Ground-state bootstrap of an anharmonic well in a magnetic field

A spinless particle of unit mass and charge moves in ℝ², with ħ = 1, in a uniform field B = 1 across the plane. H = ½(p − A)² + V, with A = ½B(−y, x) and
  V = −3(x² + y²) + (x² + y²)² − x²y² − 0.25x.
Bound the ground energy E₀ on both sides.

Bounds, including those on V and trial energies, are rounded outwards (lower ones down, upper ones up). Widths, growth factors and percentages come from the printed numbers, and keep two significant digits.

Expanded,
  H = 0.5p_x² + 0.5p_y² − 0.5xp_y + 0.5yp_x + x⁴ + x²y² + y⁴ − 2.875x² − 2.875y² − 0.25x.
Means are averaged over the symmetry y → −y with complex conjugation. The equations of motion are
  i[H, x] = p_x + 0.5y
  i[H, y] = p_y − 0.5x
  i[H, p_x] = 0.5p_y − 4x³ − 2xy² + 5.75x + 0.25
  i[H, p_y] = −0.5p_x − 2x²y − 4y³ + 5.75y
and stationarity gives
  O = y: ⟨p_y⟩ − 0.5⟨x⟩ = 0
  O = p_x: 0.5⟨p_y⟩ − 4⟨x³⟩ − 2⟨xy²⟩ + 5.75⟨x⟩ + 0.25 = 0
  O = xy: ⟨xp_y⟩ + ⟨yp_x⟩ − 0.5⟨x²⟩ + 0.5⟨y²⟩ = 0
  O = xp_x: ⟨p_x²⟩ + 0.5⟨xp_y⟩ + 0.5⟨yp_x⟩ − 4⟨x⁴⟩ − 2⟨x²y²⟩ + 5.75⟨x²⟩ + 0.25⟨x⟩ = 0
  O = yp_y: ⟨p_y²⟩ − 0.5⟨xp_y⟩ − 0.5⟨yp_x⟩ − 2⟨x²y²⟩ − 4⟨y⁴⟩ + 5.75⟨y²⟩ = 0
No operator lowers the ground energy, so ⟨O†[H, O]⟩ ≥ 0:
  O = x − iy: −⟨xp_y⟩ + ⟨yp_x⟩ + 0.5⟨x²⟩ + 0.5⟨y²⟩ + 1 ≥ 0
  O = p_x + ip_y: −0.5⟨p_x²⟩ − 0.5⟨p_y²⟩ + 4⟨x³p_y⟩ − 2⟨x²yp_x⟩ + 2⟨xy²p_y⟩ − 4⟨y³p_x⟩ − 5.75⟨xp_y⟩ + 5.75⟨yp_x⟩ − 0.25⟨p_y⟩ + 7⟨x²⟩ + 7⟨y²⟩ − 5.75 ≥ 0
  O = p_x − ip_y: 0.5⟨p_x²⟩ + 0.5⟨p_y²⟩ − 4⟨x³p_y⟩ + 2⟨x²yp_x⟩ − 2⟨xy²p_y⟩ + 4⟨y³p_x⟩ + 5.75⟨xp_y⟩ − 5.75⟨yp_x⟩ + 0.25⟨p_y⟩ + 7⟨x²⟩ + 7⟨y²⟩ − 5.75 ≥ 0
  O = p_x − ix: −⟨p_x²⟩ + 0.5⟨xp_y⟩ − 0.5⟨yp_x⟩ − 4⟨x⁴⟩ − 2⟨x²y²⟩ + 11.75⟨x²⟩ + ⟨y²⟩ + 0.25⟨x⟩ − 2.375 ≥ 0
  O = p_y − iy: −⟨p_y²⟩ + 0.5⟨xp_y⟩ − 0.5⟨yp_x⟩ − 2⟨x²y²⟩ − 4⟨y⁴⟩ + ⟨x²⟩ + 11.75⟨y²⟩ − 2.375 ≥ 0
Products of x and p are Weyl-ordered.

The lowest Landau level and V ≥ −3.256, which a sum of squares proves, give E₀ ≥ −2.756. With mixed moments, H equals −2.6 + v†Gv, where the positive pivots of G's Gaussian elimination show that it is a sum of squares:
  v = (p_y, ip_x, y², x², iy, x, 1), G = [0.5, −0.427, 0, 0, −0.279, −0.25, 0; −0.427, 0.5, 0.062, 0.123, 0.25, 0.272, −0.19; 0, 0.062, 1, 0.5, 0.005, 0, −1.52; 0, 0.123, 0.5, 1, 0.01, 0, −1.52; −0.279, 0.25, 0.005, 0.01, 0.165, 0.145, −0.015; −0.25, 0.272, 0, 0, 0.145, 0.165, −0.002; 0, −0.19, −1.52, −1.52, −0.015, −0.002, 3.151], pivots ≈ 0.50, 0.14, 0.97, 0.69, 0.0083, 0.012, 0.070
So E₀ ≥ −2.6.

By themselves, squares O†O with O above weight 2 add nothing, since their leading terms can't cancel. They count in the rows that impose both ⟨O†O⟩ ≥ 0 and ⟨O†[H, O]⟩ ≥ 0. The weights are 1 for x and y and 2 for each momentum. The table has the least and greatest ⟨H⟩ that the constraints allow, for all O up to a weight, from exactly checked semidefinite duals. The width between them is relative to E₀ − min V ≈ 2.15.

constraints | free moments | lower | upper | width | seconds
squares only | 16 | −2.51 | none | — | 0.02
both, weight 2 | 13 | −2.51 | −0.41 | 0.98 | 0.04
both, weight 3 | 27 | −1.24 | −0.49 | 0.35 | 0.09
both, weight 4 | 43 | −1.1074 | −0.85 | 0.12 | 0.4
both, weight 5 | 70 | −1.10119 | −1.0924 | 0.0041 | 2
both, weight 6 | 99 | −1.1010425 | −1.100988 | 2.5×10⁻⁵ | 10
both, weight 7 | 143 | −1.10103995 | −1.10103952 | 2.0×10⁻⁷ | 46

A trial state with 46 oscillator states a mode gives E₀ ≤ −1.10103988. With constraints left out at weight 5, each bound's distance from the opposite end of the best interval, [−1.10103995, −1.10103988], grows by the factor in brackets:

restriction | lower | upper
momenta appear in no product | −1.31 (×1400) | −0.44 (×77)
no product of two momenta | −1.112 (×73) | −0.84 (×30)
no O above weight 2 mixes variables | −1.135 (×230) | −0.76 (×39)
⟨O†[H, O]⟩ ≥ 0 only to weight 4, stationarity kept | −1.1074 (×42) | −0.85 (×29)
⟨O†O⟩ only to weight 4 | −1.1022 (×7.7) | −1.012 (×10)

With ⟨H⟩ at most the trial state's energy, the constraints bound other means, beside uncertified values.

mean of | certified at weight 5 | an optimum with squares only
L = xp_y − yp_x | [0.2806, 0.2851] | 0.016
x² + y² | [1.4695, 1.4712] | 2.00
x | [0.6509, 0.6544] | 0.032
x² − y² | [0.1621, 0.1640] | −0.0039
(x² + y²)² | [3.0270, 3.0320] | 4.01

The trial states (x + iy)ᵐ exp(−(x² + y²)/4v) have energies
  m = 0: 0.25/v − 5.75v + 7v² ≤ −0.626 at v = 0.49
  m = 1: 0.5/v − 0.5 − 11.5v + 21v² ≤ −0.529 at v = 0.36
At B = 0, weight 5 and a trial state put the ground energy in [−1.230634, −1.230581], so the diamagnetic shift is in [0.1295410, 0.1295942]. Keeping the zero-field state adds B²⟨x² + y²⟩/8 ≈ 0.1823, which is 41% above the shift's upper bound. In other fields, at weight 5:

B | E₀ | ⟨xp_y − yp_x⟩
0.5 | [−1.196, −1.184] | [0.087, 0.104]
1.5 | [−0.984, −0.959] | [0.656, 0.708]
2 | [−0.87, −0.72] | [0.89, 1.08]